The one-dimensional soft-Coulomb model of [H–He–H]⁺

Three electrons on a continuous line repel by w(r) = 1/√(r² + 1), in atomic units. Fixed nuclei of charges 1, 2 and 1 at x = −3, 0 and 3 attract each with v(x) = −1/√((x + 3)² + 1) − 2/√(x² + 1) − 1/√((x − 3)² + 1). E is the lowest doublet, and E′ the lowest quartet. Nuclear repulsion is not included.

Bounds, including those on v, orbital energies and Onsager's cost, are rounded outwards (lower ones down, upper ones up). Gaps and the percentage recovered come from the printed numbers.

Cutting the line at ±11 with Neumann conditions can only lower E, and v ≥ −0.377 outside. With one, two or three electrons out there, their repulsion dropped and the rest bounded as below, the energy is at least −3.649 − 0.377 = −4.026, −2.163 − 2 × 0.377 = −2.917 or −3 × 0.377 = −1.131. So a lower bound for |x| < 11 holds on the whole line, up to −4.026.

At the nuclei, v(0) = −1/√10 − 2 − 1/√10 = −2.632 and v(3) = −1/√37 − 2/√10 − 1 = −1.797. Inside the cuts, orbitals 1 to 4 have energies of at least −2.163, −1.637, −1.417, −1.080. Dropping w gives E ≥ −2 × 2.163 − 1.637 = −5.963.

Onsager: w is positive definite, so the three electrons with countercharges 0.7, 1.4 and 0.7 at −3, 0 and 3 have energy ≥ 0, self-terms included. In place of their repulsion, v becomes −0.3/√((x + 3)² + 1) − 0.6/√(x² + 1) − 0.3/√((x − 3)² + 1), at a cost of ½(3 + 0.7² + 1.4² + 0.7²)w(0) + 1.96w(3) + 0.49w(6) ≤ 3.671. The new levels inside the cuts give E ≥ −2 × 0.589 − 0.384 − 3.671 = −5.233, recovering 50% of w's effect (about 1.46).

A preliminary trial state gives E ≤ −4.5. Bazley's inequality w ≥ P[P(w + c)⁻¹P]⁻¹P − c holds for any projection P and shift c > 0. If P keeps the orbital products with energy under the cutoff −4.5 + 3c, all others stay at or above −4.5, and a finite matrix gives the bound. Projected singly, the pairs in the orbitals (1,1,2), even or odd under exchange, would trade means for harmonic means:
pair | number | ⟨w⟩ | 1/⟨1/(w + 0.1)⟩ − 0.1
(1,1) even | 1 | 0.729 | 0.661
(1,2) odd | 1.5 | 0.500 − 0.084 ≈ 0.416 | 0.372
(1,2) even | 0.5 | 0.500 + 0.084 ≈ 0.584 | 0.497
First order is about −5.963 + 0.729 + 1.5 × 0.416 + 0.5 × 0.584 ≈ −4.318. The cutoff −4.2 keeps 30 doublets and gives −4.518. The best trial state's main configurations in the first eight orbitals have these uncertified weights.
orbitals | energy | in that matrix's lowest state | in the best trial state
(1,1,2) | −2 × 2.163 − 1.637 = −5.963 | 0.7320 | 0.7121
(1,2,3) | −2.163 − 1.637 − 1.417 = −5.217 | 0.1410 | 0.1548
(1,1,4) | −2 × 2.163 − 1.080 = −5.406 | 0.1185 | 0.1196
(1,3,4) | −2.163 − 1.417 − 1.080 = −4.660 | 0.0055 | 0.0075
(2,2,4) | −2 × 1.637 − 1.080 = −4.354 | 0.0014 | 0.0019
(2,3,3) | −1.637 − 2 × 1.417 = −4.471 | 0.0013 | 0.0013
(2,4,4) | −1.637 − 2 × 1.080 = −3.797 | left out | 0.0007
all others | – | 0.0003 | 0.0021

Rayleigh–Ritz with walls at ±11 gives upper bounds, and gaps are relative to w's effect, 1.46.
c | cutoff | Neumann states | lower | upper | gap | time
0.1 | −4.2 | 30 | −4.518 | −4.501 | 1.2% | 30 ms
0.3 | −3.6 | 73 | −4.5108 | −4.5048 | 0.41% | 40 ms
0.7 | −2.4 | 271 | −4.5077 | −4.5061 | 0.11% | 70 ms
1.5 | 0 | 1186 | −4.50679 | −4.50655 | 0.016% | 0.75 s
So −4.50679 ≤ E ≤ −4.50655. The trial state has ⟨Σw⟩ ≈ 1.25 and largest natural occupations 1.928, 0.996, 0.066, 0.009, with 0.715, 1.570 and 0.715 electrons nearest to x = −3, 0 and 3.

The same method encloses the other state.
state | bound without w (inside the cuts) | main orbitals and weight | lower | upper | minus E
lowest quartet | −5.217 | (1,2,3), 87% | −4.234782 | −4.234725 | [0.271768, 0.272065]

Moving the three nuclei gives:
spacings | nuclear repulsion | that plus E | E′ − E
2, 2 | 4w(2) + w(4) = 2.0314 | [−3.1072, −3.1060] | [0.55020, 0.55175]
2.5, 2.5 | 4w(2.5) + w(5) = 1.6817 | [−3.11165, −3.11084] | [0.38764, 0.38868]
3, 3 | 4w(3) + w(6) = 1.4293101 | [−3.07748, −3.07723] | [0.271768, 0.272065]
3.5, 3.5 | 4w(3.5) + w(7) = 1.2403 | [−3.03611, −3.03550] | [0.19450, 0.19538]
4.5, 4.5 | 4w(4.5) + w(9) = 0.9782 | [−2.9693, −2.9677] | [0.11567, 0.11737]
So along this path the total has a local minimum between (2, 2) and (3, 3).